Lattice gas on the hcp lattice, with a hard core, V₂, V₃ and V₄′

The infinite hcp lattice consists of the integer points (x, y, z) with x − y ≡ 0 mod 3 for even z and x − y ≡ 1 mod 3 for odd z, with metric R² = x² + xy + y² + 2z². Each site has an occupation n = 0 or 1, and H = Σ V nᵢnⱼ, counting each pair once, with couplings labelled by symmetry class. No two particles may form a pair of class 1 or 1′.

class | R² | example | pairs per site
1 | 3 | (0,0,0) to (1,1,0), Δz = 0 | 3
1′ | 3 | (0,0,0) to (1,0,1), Δz = ±1 | 3
2 | 6 | (0,0,0) to (0,2,1) | 3
3 | 8 | (0,0,0) to (0,0,2) | 1
4′ | 9 | (0,0,0) to (3,0,0), Δz = 0 | 3

Bound the least energy per site E₀ at each density θ from 0 to close packing, for (V₂, V₃, V₄′) = (5, −2, −2), (6, −1, 2), (3, 3, −2), (10, 9, −4) and (6, 5, 2).

With spatial averages θ = ⟨n⟩ and P = ⟨nᵢnⱼ⟩, the energy per site is E = 3V₂P₂ + V₃P₃ + 3V₄′P₄′. An inequality that holds in every state of a small cluster can be averaged over all the cluster's symmetry images. That makes it a linear constraint on these moments in any configuration, periodic or not. Below, a, b, c, … are the values on a cluster's sites, in order, and brackets give the classes of their pairs. Coexisting domains of two structures attain the chord between their points (θ, E). Kanamori's method proves a chord to be E₀ by writing E minus the chord as a sum of nonnegative terms.

For (5, −2, −2), E = 15P₂ − 2P₃ − 6P₄′. A search of periodic cells suggests these structures, with moments (θ, P₂, P₃, P₄′):
I: the empty lattice; (0, 0, 0, 0); E = 0
II: particles only where 2x + 3z ≡ 0 mod 6 (6-site cell, space group P-62m); (1/6, 0, 1/6, 1/6); E = −4/3
III: particles only where y + 2z ≡ 0 mod 4 (8-site cell, space group Pmmn); (1/4, 1/6, 1/4, 1/12); E = 3/2

On the pair a (0,0,0), b (0,0,2) [in class 3], L₁ = ⟨b(1−a)⟩ = θ − P₃ ≥ 0.
On the right triangle a (0,0,0), b (3,0,0), c (1,0,1) [ac excluded; bc in class 2; ab in 4′], the integer N = a−b+c has ⟨N⟩ = θ and ⟨N²⟩ = 3θ − 2P₂ − 2P₄′, so N(N−1) ≥ 0 gives L₂ = θ − P₂ − P₄′ ≥ 0.
Chord I–II is exact, as E + 8θ = 2L₁ + 6L₂ + 21P₂ ≥ 0.
On the regular octahedron a (0,0,0), b (1,1,0), c (−1,2,0), d (1,0,1), e (−1,1,1), f (0,2,1) [ab, ac, ad, ae, bc, bd, bf, ce, cf, de, df, ef excluded; af, be, cd in 2], N = a+b+c+d+e+f has ⟨N⟩ = 6θ and ⟨N²⟩ = 6θ + 6P₂, so (N−1)(N−2) ≥ 0 gives L₃ = 1 − 6θ + 3P₂ ≥ 0.
Chord II–III is exact, as E − (34θ − 7) = 2L₁ + 6L₂ + 7L₃ ≥ 0.
On the regular tetrahedron a (2,−1,0), b (0,0,0), c (1,1,0), d (1,0,1) [all pairs excluded], only one particle fits, so L₄ = 1 − 4θ ≥ 0.
Also 1/4 − θ = (1/4)L₄, so III is close-packed.

So at chemical potential μ the ground state has θ = 1/6 for −8 < μ < 34. A linear program at fixed θ also bounds E₀, starting from the range that the one-site moment leaves each term alone (Fréchet's inequalities). The table gives its bound at the θ of II and III as larger clusters are admitted, and the worst gap there, relative to |E| = 3/2 of III.

θ | 1/6 | 1/4 | gap
each term alone (Fréchet) | −4/3 | −2 | 233%
plus L on ≤ 3 sites | −4/3 | −2 | 233%
plus L on ≤ 4 sites | −4/3 | −2 | 233%
plus L on ≤ 6 sites | −4/3 | 3/2 | 0

For (6, −1, 2), E = 18P₂ − P₃ + 6P₄′. The candidates are:
I: θ = 0, E = 0
IV: particles only where 4x − y ≡ 0, 7 mod 18 (12-site cell, space group P2₁/m); (1/6, 0, 1/6, 0); E = −1/6
III: θ = 1/4, E = 13/4

Chord I–IV is exact, as E + θ = L₁ + 18P₂ + 6P₄′ ≥ 0.
On a (0,0,0), b (1,1,0), c (−1,2,0), d (0,3,0), e (1,0,1), f (−1,1,1), g (2,1,1), k (0,2,1), add these lines, whose means follow the arrows:
  −(a + b + c + e + f + k) → −6θ
  ak + bf + ce − dg → 2P₂
  ad + fg → 2P₄′
Over 21 allowed states the least sum is −1, so L₅ = 1 − 6θ + 2P₂ + 2P₄′ ≥ 0.
Chord IV–III is exact, as E − (41θ − 7) = L₁ + 4L₃ + 3L₅ ≥ 0.
So θ = 1/6 for −1 < μ < 41. At θ = 1/4 the linear program's bound, with Fréchet's inequalities always kept, drops from 13/4 to 5/4 without L₃ and 11/4 without L₅. No other single L matters there.

For (3, 3, −2), E = 9P₂ + 3P₃ − 6P₄′. The candidates are:
I: θ = 0, E = 0
V: particles only where 2x − z ≡ 1 mod 6 (6-site cell, space group R32); (1/6, 0, 0, 1/6); E = −1
III: θ = 1/4, E = 7/4

Chord I–V is exact, as E + 6θ = 6L₂ + 15P₂ + 3P₃ ≥ 0.
On a (1,0,−1), b (0,2,−1), c (2,−1,0), d (0,0,0), e (3,0,0), f (1,1,0), g (−1,2,0), k (2,2,0), l (0,3,0), m (1,0,1), o (2,1,1), p (0,2,1), add:
  d + e + g + k − 2(f + m + o + p) → −4θ
  −(ag + bd + dp + gm) − 2(ae + bk) → −8P₂
  2(am + bp) → 4P₃
  −(cg + ck + dl + el) − 2(de + gk) → −8P₄′
  ep + km − (ak + be) → 0, in a further class 4, with R² = 9
Over 87 allowed states the least sum is −2, so L₆ = 1 − 2θ − 4P₂ + 2P₃ − 4P₄′ ≥ 0.
Chord V–III is exact, as E − (33θ − 13/2) = 5L₃ + (3/2)L₆ ≥ 0.
So θ = 1/6 for −6 < μ < 33. At θ = 1/4 the linear program's bound drops from 7/4 to −3/4 without L₃ and 1 without L₆. No other single L matters there.

For (10, 9, −4), E = 30P₂ + 9P₃ − 12P₄′. The candidates are:
I: θ = 0, E = 0
V: θ = 1/6, E = −2
VI: particles only where 2x − z ≡ 0 mod 5 (10-site cell, space group C2/c); (1/5, 1/15, 0, 1/15); E = 6/5
III: θ = 1/4, E = 25/4

Chord I–V is exact, as E + 12θ = 12L₂ + 42P₂ + 9P₃ ≥ 0.
On a (1,0,−1), b (2,1,−1), c (0,2,−1), d (2,−1,0), e (0,0,0), f (3,0,0), g (1,1,0), k (−1,2,0), l (2,2,0), m (0,3,0), o (1,0,1), p (−1,1,1), r (2,1,1), s (0,2,1), add:
  2(d + m) + f + l − (a + c + e + k) − 2(b + r) − 3(o + s) − 4g → −12θ
  es + ko − (af + ak + ce + cl + fo + ls) − 2(bd + bm + dr + mr) → −12P₂
  4br + 2(ao + cs) → 8P₃
  −(dk + em) − 2(ef + kl) − 3(dl + fm) → −12P₄′
  ar + bo + bs + cr − 2(ap + cp) → 0, in a further class 5, with R² = 11
Over 144 allowed states the least sum is −4, so L₇ = 1 − 3θ − 3P₂ + 2P₃ − 3P₄′ ≥ 0.
Chord V–VI is exact, as E − (96θ − 18) = 14L₃ + 4L₇ + P₃ ≥ 0.
On the triangular bipyramid a (1,0,−1), b (2,−1,0), c (0,0,0), d (1,1,0), e (1,0,1) [ab, ac, ad, bc, bd, be, cd, ce, de excluded; ae in 3], N = a+b+c+d+e has ⟨N⟩ = 5θ and ⟨N²⟩ = 5θ + 2P₃, so (N−1)(N−2) ≥ 0 gives L₈ = 1 − 5θ + P₃ ≥ 0.
Chord VI–III is exact, as E − (101θ − 19) = 14L₃ + 4L₇ + L₈ ≥ 0.
So θ = 1/6 for −12 < μ < 96 and θ = 1/5 for 96 < μ < 101. At θ = 1/4 the linear program's bound drops from 25/4 to −3/4 without L₃. No other single L matters there.

For (6, 5, 2), E = 18P₂ + 5P₃ + 6P₄′. The candidates are:
I: θ = 0, E = 0
VII: particles only at (0,0,0), with periods (1,1,2), (1,1,−2), (−2,4,0) (8-site cell, space group Fmm2); (1/8, 0, 0, 0); E = 0
VIII: particles only at (0,0,0), (4,0,1), with periods (1,1,2), (1,1,−2), (−4,5,0) (12-site cell, space group P-1); (1/6, 1/36, 0, 0); E = 1/2
VI: θ = 1/5, E = 8/5
III: θ = 1/4, E = 19/4

Chord I–VII is exact, as E = 18P₂ + 5P₃ + 6P₄′ ≥ 0.
On a cluster of 24 sites, optimized weights (not listed), checked on all 3,148 allowed states, give L₉ = 9 − 70θ + 100P₂ + 27P₃ + 33P₄′ ≥ 0.
Chord VII–VIII is not proved: E − (12θ − 54/35) = (6/35)L₉ + (6/7)P₂ + (13/35)P₃ + (12/35)P₄′ ≥ 0 falls 3/70 short, at moments (9/70, 0, 0, 0) for which no structure was found.
On the sites of L₇, add:
  2b − (a + c) − 5(d + m) − 8(o + s) − 10(e + g + k + p) → −66θ
  10(es + gp + ko) + 3(ak + ce) → 36P₂
  3(ao + cs) → 6P₃
  5(dk + em) + 2pr → 12P₄′
  5(dp + mp) + 3(ds + mo) − 2(al + am + be + bk + cd + cf + fs + lo) → 0, in class 4
  3(ap + cp) + as + co − 2(ar + bo + bs + cr) → 0, in class 5
Over 144 allowed states the least sum is −10, so L₁₀ = 5 − 33θ + 18P₂ + 3P₃ + 6P₄′ ≥ 0.
Chord VIII–VI is exact, as E − (33θ − 5) = L₁₀ + 2P₃ ≥ 0.
On a (1,0,−1), b (2,1,−1), c (0,2,−1), d (2,−1,0), e (0,0,0), f (3,0,0), g (1,1,0), k (−1,2,0), l (2,2,0), m (0,3,0), o (3,−1,1), p (1,0,1), r (−1,1,1), s (2,1,1), t (0,2,1), u (1,3,1), add:
  −(a + b + c) − 2(d + e + f + k + l + m) − 3(p + s + t) − 5g → −29θ
  ds + et + fp + kp + lt + ms → 6P₂
  ap + bs + ct → 3P₃
  dk + dl + ef + em + fm + kl → 6P₄′
  as + at + bp + bt + cp + cs − (ao + ar + bo + bu + cr + cu) → 0, in class 5
Over 252 allowed states the least sum is −5, so L₁₁ = 5 − 29θ + 6P₂ + 3P₃ + 6P₄′ ≥ 0.
Chord VI–III is exact, as E − (63θ − 11) = 4L₃ + 2L₈ + L₁₁ ≥ 0.
So θ = 1/5 for 33 < μ < 63. This leaves out the structures next to an unproved chord. At θ = 1/4 the linear program's bound drops from 19/4 to 15/4 without L₃. No other single L matters there.

The searches whose results were kept took 0.9 s, with candidate clusters and inequalities already listed.